Weighted cluster bounds for the Hubbard model on a chain with four-rings, hexagons and five sites per cell at n = 9/10

Spin-½ electrons move on an infinite one-dimensional lattice with sites A, B, C, D and E in each cell. Each cell's bonds, with the far end's cell offset in brackets, are of four types:
  α: A–B, B–C
  β: A–D, C–D
  γ: D–E, E–D(1)
  δ: B–A(1), C–B(1)
Coordination numbers are 3 for A and C, 4 for B and D, and 2 for E.

  H = −Σ_bonds t T_ij + Σ_sites U d_i,

with T_ij = Σ_σ (c†_iσ c_jσ + h.c.), n_i = n_i↑ + n_i↓ and d_i = n_i↑ n_i↓. Here t = 1 and U = 10. There are n = 9/10 electrons per site, or 9/2 per cell, and e is the ground-state energy per site. How well do clusters of 2 to 8 sites, and stars, bound e from below?

Bounds are rounded outwards (lower ones down, upper ones up), and levels are rounded down unless marked “about”. Unless stated otherwise, gaps and percentages come from the printed numbers.

Single bonds. Sharing each site's terms equally among its bonds writes H − μ Σ n_i, with μ = 0.2, as a sum of two-site operators h.
  α, 2 per cell (1 = A, 2 = B): h = −T_12 + (10/3) d_1 + 2.5 d_2 − (1/15) n_1 − 0.05 n_2. With N = 0 to 4 electrons the lowest levels are 0, −1.0584, −1.1420, 1.6615 and 5.6.
  β, 2 per cell (1 = A, 2 = D): the same h as α.
  γ, 2 per cell (1 = D, 2 = E): h = −T_12 + 2.5 d_1 + 5 d_2 − 0.05 n_1 − 0.1 n_2. The levels are 0, −0.075 − 0.025√1601 ≥ −1.0754, −1.0677, 1.9436 and 7.2.
  δ, 2 per cell (1 = B, 2 = A): h = −T_12 + 2.5 d_1 + (10/3) d_2 − 0.05 n_1 − (1/15) n_2. The levels are 0, −1.0584, −1.1420, 1.6615 and 5.6.
A cell has ⟨Σ n_i⟩ = 4.5, so e ≥ [2 × (−1.142) + 2 × (−1.142) + 2 × (−1.0754) + 2 × (−1.142) + 0.2 × 4.5]/5 ≥ −1.6206.

Stars. Give each site its own terms, with μ = 2.5, and half of each of its bonds. Its neighbours then enter through a single orbital 2, with hopping ½√(Σt²).
  A and C: Σt² = 3 × 1², so h = −√0.75 T_12 + 10 d_1 − 2.5 n_1, with lowest level −3.1588 at N = 2.
  B: Σt² = 4 × 1², so h = −T_12 + 10 d_1 − 2.5 n_1, with lowest level −3.3389 at N = 2.
  D: Σt² = 4 × 1², so h = −T_12 + 10 d_1 − 2.5 n_1, with lowest level −3.3389 at N = 2.
  E: Σt² = 2 × 1², so h = −√0.5 T_12 + 10 d_1 − 2.5 n_1, with lowest level −2.9631 at N = 2.
So e ≥ [2 × (−3.1588) − 3.3389 − 3.3389 − 2.9631 + 2.5 × 4.5]/5 = −0.9417.

Upper bounds come from trial states. Uncorrelated sites, filled at random so as to minimize just the on-site terms, have energy 0. A Hartree–Fock state in a doubled cell (local spins up to 0.47, a net spin of 0.15 per site, densities that differ by up to 0.48 on equivalent sites) gives e ≤ −0.4338. Matrix-product states of bond dimension 16, 40 and 100 give e ≤ −0.5024, −0.5384 and −0.5525, the last with Sᶻ = 1/2 per cell. A gap is the distance from a lower bound to −0.5525, relative to the energy 0.5525 gained over the uncorrelated sites.

Anderson's clusters. Averaging a ground state over the lattice's symmetries keeps its energy and gives equivalent terms equal means. The equivalent sites are A ~ C. So if a cluster operator h has the same total coefficient, for each type of term, as one cell of H − μ Σ n_i, then 5e − 4.5μ = ⟨h⟩, which is at least the lowest level λ of h over all sectors of particle number and Sᶻ. Each bound has its own best μ, and a cluster's means refer to a mixture of the lowest states of h with the right density. Several clusters (I, II, …) may share h, and then their λ add. In equal sharing, each of them counts once for every symmetric copy that it has per cell. The table gives the lower bound on e when each total is shared equally, and when the shares are optimized. Sites are named by position, so B1 is site B of cell 1.
row | sites | shape | bonds | largest sector | equal weights | optimized | gap | seconds
(a) | A0 B0 D0; C0 D0 E0; B0 C0 A1 | path; path; path | 1α 1β; 1β 1γ; 1α 1δ | 9 | −1.2677 | −1.1343 | 105% | 0.2
(b) | A0 B0 D0; D0 E0 D1; B0 C0 B1 | path; path; path | 1α 1β; 2γ; 1α 1δ | 9 | −1.2201 | −1.1775 | 113% | 0.2
(c) | B0 C0 D0 E0; B0 C0 A1 B1 | path; 4-ring | 1α 1β 1γ; 2α 2δ | 36 | −1.0480 | −0.9506 | 72% | 0.2
(d) | B0 C0 D0 B1; D0 E0 D1 E1 | star; path | 1α 1β 1δ; 3γ | 36 | −0.9484 | −0.9143 | 65% | 0.2
(e) | B0 C0 D0 E0 A1 | path | 1α 1β 1γ 1δ | 100 | −1.0465 | −1.0383 | 88% | 0.1
(f) | B0 C0 D0 E0 B1 | tree | 1α 1β 1γ 1δ | 100 | −0.9635 | −0.9635 | 74% | 0.1
(g) | A0 B0 C0 D0 E0 A1 | 4-ring, two dangling sites | 2α 2β 1γ 1δ | 400 | −0.9267 | −0.9105 | 65% | 0.4
(h) | B0 C0 D0 E0 B1 D1 | tree | 1α 1β 2γ 1δ | 400 | −0.8957 | −0.8708 | 58% | 0.5
(i) | B0 C0 D0 E0 A1 B1 D1 | 4-ring, two 6-rings | 2α 2β 2γ 2δ | 1225 | −0.7464 | −0.7464 | 35% | 0.6
(j) | B0 E0 A1 B1 C1 D1 E1 B2 | 4-ring, four dangling sites | 2α 2β 2γ 2δ | 4900 | −0.7876 | −0.7828 | 42% | 4
With equal weights (e), (f) and (j) each lose to some smaller cluster. At equal size, optimized (h) beats (g) despite having fewer bonds.

Number the sites as listed, from 1. Row (a) has bonds α 12, β 13 in I, β 12, γ 23 in II and α 12, δ 13 in III. Its optimized weights, at μ = 1.91, round to
  h on I = −0.11 T_12 − 0.11 T_13 + 0.86 d_1 + 0.2 d_2 + 0.22 d_3 − 0.21 n_1 − 0.03 n_2 − 0.05 n_3.
  h on II = −1.89 T_12 − 2 T_23 + 6.33 d_1 + 9.78 d_2 + 10 d_3 − 1.07 n_1 − 1.86 n_2 − 1.91 n_3.
  h on III = −1.89 T_12 − 2 T_13 + 6.09 d_2 + 6.72 d_3 + 9.8 d_1 − 1.24 n_2 − 1.3 n_3 − 1.88 n_1.
With 0, 1, 2, … electrons the lowest levels are about 0.00, −0.30, −0.422, −0.420, −0.28, 0.004, 0.70 on I; 0.00, −4.47, −7.038, −7.037, −2.08, 6.06, 16.43 on II; 0.00, −4.34, −6.809, −6.807, −2.63, 4.15, 13.77 on III. The proved minima give e ≥ [−0.4218 − 7.0385 − 6.8092 + 1.91 × 4.5]/5 = −1.1349. A separate certificate, not shown, has less rounded coefficients, and its own minima over all particle numbers give −1.1343.

Row (g) has bonds α 12 23, β 14 34, γ 45, δ 26. Its optimized weights, at μ = 2.04, round to
  h = −2(T_12 + T_23)/2 − 2(T_14 + T_34)/2 − 2 T_45 − 2 T_26 + 9.22(d_1 + d_3)/2 + 10.78 d_6 + 10 d_2 + 10 d_4 + 10 d_5 − 2.31(n_1 + n_3)/2 − 1.77 n_6 − 2.04 n_2 − 2.04 n_4 − 2.04 n_5.
The levels are about 0.00, −4.65, −8.82, −11.38, −13.02, −13.733, −13.731, −10.51, −6.88, 0.67, 8.79, 18.91, 29.60. The proved minimum gives e ≥ [−13.7328 + 2.04 × 4.5]/5 ≥ −0.9106. A separate certificate with less rounded coefficients gives −0.9105.

Row (h) has bonds α 12, β 23, γ 34 46, δ 25. Its optimized weights, at μ = 2.01, round to
  h = −2 T_12 − 2 T_23 − 1.31 T_34 − 0.69 T_46 − 2 T_25 + 20 d_2 + 5 d_1 + 5 d_5 + 8.23 d_3 + 1.77 d_6 + 10 d_4 − 4.02 n_2 − n_1 − 1.01 n_5 − 1.58 n_3 − 0.43 n_6 − 2.01 n_4.
The levels are about 0.00, −6.40, −10.01, −12.13, −13.20, −13.399, −13.400, −11.95, −8.43, −3.34, 3.76, 12.91, 29.90. The proved minimum gives e ≥ [−13.4003 + 2.01 × 4.5]/5 ≥ −0.8711. A separate certificate with less rounded coefficients gives −0.8708.

Row (j) has bonds α 34 45, β 36 56, γ 26 67, δ 13 58. In its certificate, at μ = 2.15, h is the sum over rows of the coefficient times the average of the operators.
operators | equal share | mean at equal shares (uncertified) | optimized coefficient, rounded
d_i on B, total 10:
  d_1, d_8 | 2/3 | 0.04 | 5.73
  d_4 | 1/3 | 0.05 | 4.27
n_i on B, total −2.15:
  n_1, n_8 | 2/3 | 0.87 | −1.08
  n_4 | 1/3 | 0.74 | −1.07
The terms that leave no choice add −2(T_34 + T_45)/2 − 2(T_36 + T_56)/2 − 2(T_26 + T_67)/2 − 2(T_13 + T_58)/2 + 20(d_3 + d_5)/2 + 10 d_6 + 10(d_2 + d_7)/2 − 4.3(n_3 + n_5)/2 − 2.15 n_6 − 2.15(n_2 + n_7)/2.
The levels are about 0.00, −4.32, −7.82, −9.82, −11.32, −12.57, −13.27, −13.589, −13.589, −11.35, −8.55, −5.06, −1.23, 3.17, 10.24, 18.84, 28.50. The proved minimum gives e ≥ [−13.5889 + 2.15 × 4.5]/5 ≥ −0.7828. Equal weights let ⟨n_1⟩ exceed ⟨n_4⟩ by 0.13, and the optimum brings both to about 0.83.

Reweighting (j) gains 0.0048, or 2.0% of its gap at equal weights. By the unrounded bounds of separate runs, reweighting only n_i gives 60% of that gain and only d_i gives 1%.

The gap 0.2303 of (j) splits among the terms of H by the difference of their uncertified means:
term | coefficient per site | mean in the bound | in the best trial state | part of the gap
T_ij on α bonds | −0.4 | 0.746 | 0.455 | 0.116
T_ij on β bonds | −0.4 | 0.363 | 0.509 | −0.058
T_ij on γ bonds | −0.4 | 0.729 | 0.532 | 0.079
T_ij on δ bonds | −0.4 | 1.062 | 0.540 | 0.209
d_i on A and C | 4 | 0.035 | 0.024 | −0.044
d_i on B | 2 | 0.046 | 0.028 | −0.036
d_i on D | 2 | 0.041 | 0.036 | −0.010
d_i on E | 2 | 0.032 | 0.019 | −0.026

Result: −0.7464 ≤ e ≤ −0.5525, a gap of 35%. The lower bound comes from row (i), by a separate certificate that is not shown. The best mean-field energy found, −0.4338, is too high by 0.1187 to 0.3126.